Does a sum of classical squares stay positive?

(a) On the line, with [x, p] = i, let H be the Weyl-ordered operator with the symbol h = (x² + p²)² + (1/2)(x²)². Prove or refute the claim H ≥ 0, and enclose E₀, the infimum of ⟨H⟩.
(b) As in (a), with h = (x² + p² − 2)² + (1/2)(x²)².
(c) As in (a), with h = (x² + p² − 3)² + (1/2)(x²)².

Bounds are rounded outwards (lower ones down, upper ones up). Gaps and percentages come from the rounded numbers as printed.

(a) Expanded, h = 3x⁴/2 + 2x²p² + p⁴. Weyl ordering turns x²p² into px²p − 1/2. So H = p⁴ + 2px²p + (3/2)x⁴ − 1.

H is real, so take ψ real. Products are reduced by parts: ∫fψψ′ = −½∫f′ψ², ∫fψ′ψ″ = −½∫f′ψ′² and ∫fψψ″ = ∫(½f″ψ² − fψ′²).

The squares
  ‖ψ″ − x²ψ + ψ‖² = ⟨p⁴ + 2px²p − 2p² + x⁴ − 2x² − 1⟩
  (1/2)‖x²ψ − (12/25)ψ‖² = ⟨(1/2)x⁴ − (12/25)x² + 72/625⟩
  2‖ψ′ + (11/10)xψ‖² = ⟨2p² + (121/50)x² − 11/5⟩
  (3/50)‖xψ‖² = ⟨(3/50)x²⟩
add up to ⟨H − 1303/625⟩, so E₀ ≥ 1303/625 = 2.0848.

Mixing xψ′ into the squares does better:
  ‖ψ″ + (61/50)x²ψ + (21/10)xψ′ + (53/50)ψ‖² = ⟨p⁴ + (197/100)px²p − (211/50)p² + (3721/2500)x⁴ − (12749/2500)x² + 836/625⟩
  (29/2500)‖x²ψ + (45/29)xψ′ − (8/29)ψ‖² = ⟨(81/2900)px²p + (29/2500)x⁴ − (151/2500)x² + 106/18125⟩
  (3/1450)‖xψ′ − (1/2)ψ‖² = ⟨(3/1450)px²p + 9/5800⟩
  (211/50)‖ψ′ + (233/211)xψ‖² = ⟨(211/50)p² + (54289/10550)x² − 233/50⟩
  (149/10550)‖xψ‖² = ⟨(149/10550)x²⟩
These add up to ⟨H − 463/200⟩, so E₀ ≥ 463/200 = 2.315.

The state e^(−9x²/16) has ⟨p⁴⟩ = 243/256, ⟨px²p⟩ = 3/4 and ⟨x⁴⟩ = 16/27, so E₀ ≤ 243/256 + 3/2 + 8/9 − 1 = 5387/2304 < 2.3382.

So 2.3150 ≤ E₀ ≤ 2.3382, a gap of 0.99% of |E₀|. Numerically (uncertified) E₀ ≈ 2.33387. On the same scale the lower bounds 2.0848 and 2.3150 miss it by 11% and 0.81%, and the upper by 0.19%. The claim holds here. It can fail: the symbol x²p² gives px²p − 1/2, whose infimum is −1/4.

(b) Expanded, h = 3x⁴/2 + 2x²p² + p⁴ − 4x² − 4p² + 4. So H = p⁴ + 2px²p − 4p² + (3/2)x⁴ − 4x² + 3.

The squares
  ‖ψ″ − x²ψ + 2ψ‖² = ⟨p⁴ + 2px²p − 4p² + x⁴ − 4x² + 2⟩
  (1/2)‖x²ψ‖² = ⟨(1/2)x⁴⟩
add up to ⟨H − 1⟩, so E₀ ≥ 1.

Mixing xψ′ into the squares does better:
  ‖ψ″ + (61/50)x²ψ + (21/10)xψ′ + (6/5)ψ‖² = ⟨p⁴ + (197/100)px²p − (9/2)p² + (3721/2500)x⁴ − (2379/500)x² + 34/25⟩
  (29/2500)‖x²ψ + (45/29)xψ′ − (10/29)ψ‖² = ⟨(81/2900)px²p + (29/2500)x⁴ − (31/500)x² + 11/1450⟩
  (3/1450)‖xψ′ + 3ψ‖² = ⟨(3/1450)px²p + 9/725⟩
  (1/2)‖ψ′ + (32/25)xψ‖² = ⟨(1/2)p² + (512/625)x² − 16/25⟩
  (1/1250)‖xψ‖² = ⟨(1/1250)x²⟩
These add up to ⟨H − 113/50⟩, so E₀ ≥ 113/50 = 2.26.

The state e^(−2x²/3) has ⟨p⁴⟩ = 4/3, ⟨px²p⟩ = 3/4, ⟨p²⟩ = 2/3, ⟨x⁴⟩ = 27/64 and ⟨x²⟩ = 3/8, so E₀ ≤ 4/3 + 3/2 − 8/3 + 81/128 − 3/2 + 3 = 883/384 < 2.300.

So 2.260 ≤ E₀ ≤ 2.300, a gap of 1.8% of |E₀|. Numerically (uncertified) E₀ ≈ 2.2851. On the same scale the lower bounds 1.000 and 2.260 miss it by 56% and 1.1%, and the upper by 0.65%. The claim holds here.

(c) Expanded, h = 3x⁴/2 + 2x²p² + p⁴ − 6x² − 6p² + 9. So H = p⁴ + 2px²p − 6p² + (3/2)x⁴ − 6x² + 8.

The squares
  ‖ψ″ − x²ψ + 3ψ‖² = ⟨p⁴ + 2px²p − 6p² + x⁴ − 6x² + 7⟩
  (1/2)‖x²ψ‖² = ⟨(1/2)x⁴⟩
add up to ⟨H − 1⟩, so E₀ ≥ 1.

Mixing xψ′ into the squares does better:
  ‖ψ″ − (3/32)x²ψ + xψ′ + (5/2)ψ‖² = ⟨p⁴ + (19/16)px²p − 6p² + (9/1024)x⁴ − (3/16)x² + 57/16⟩
  (1527/1024)‖x²ψ + (1120/1527)xψ′ − (432/509)ψ‖² = ⟨(1225/1527)px²p + (1527/1024)x⁴ − (93/16)x² + 4077/2036⟩
  (251/24432)‖xψ′ − (225/251)ψ‖² = ⟨(251/24432)px²p + 8925/511036⟩
These add up to ⟨H − 9709/4016⟩, so E₀ ≥ 9709/4016 > 2.417.

The state e^(−x²) has ⟨p⁴⟩ = 3, ⟨px²p⟩ = 3/4, ⟨p²⟩ = 1, ⟨x⁴⟩ = 3/16 and ⟨x²⟩ = 1/4, so E₀ ≤ 3 + 3/2 − 6 + 9/32 − 3/2 + 8 = 169/32 < 5.282.

So 2.417 ≤ E₀ ≤ 5.282, a gap of 115% of |E₀|. Numerically (uncertified) E₀ ≈ 2.4812. On the same scale the lower bounds 1.000 and 2.417 miss it by 60% and 2.6%, and the upper by 113%. The claim holds here.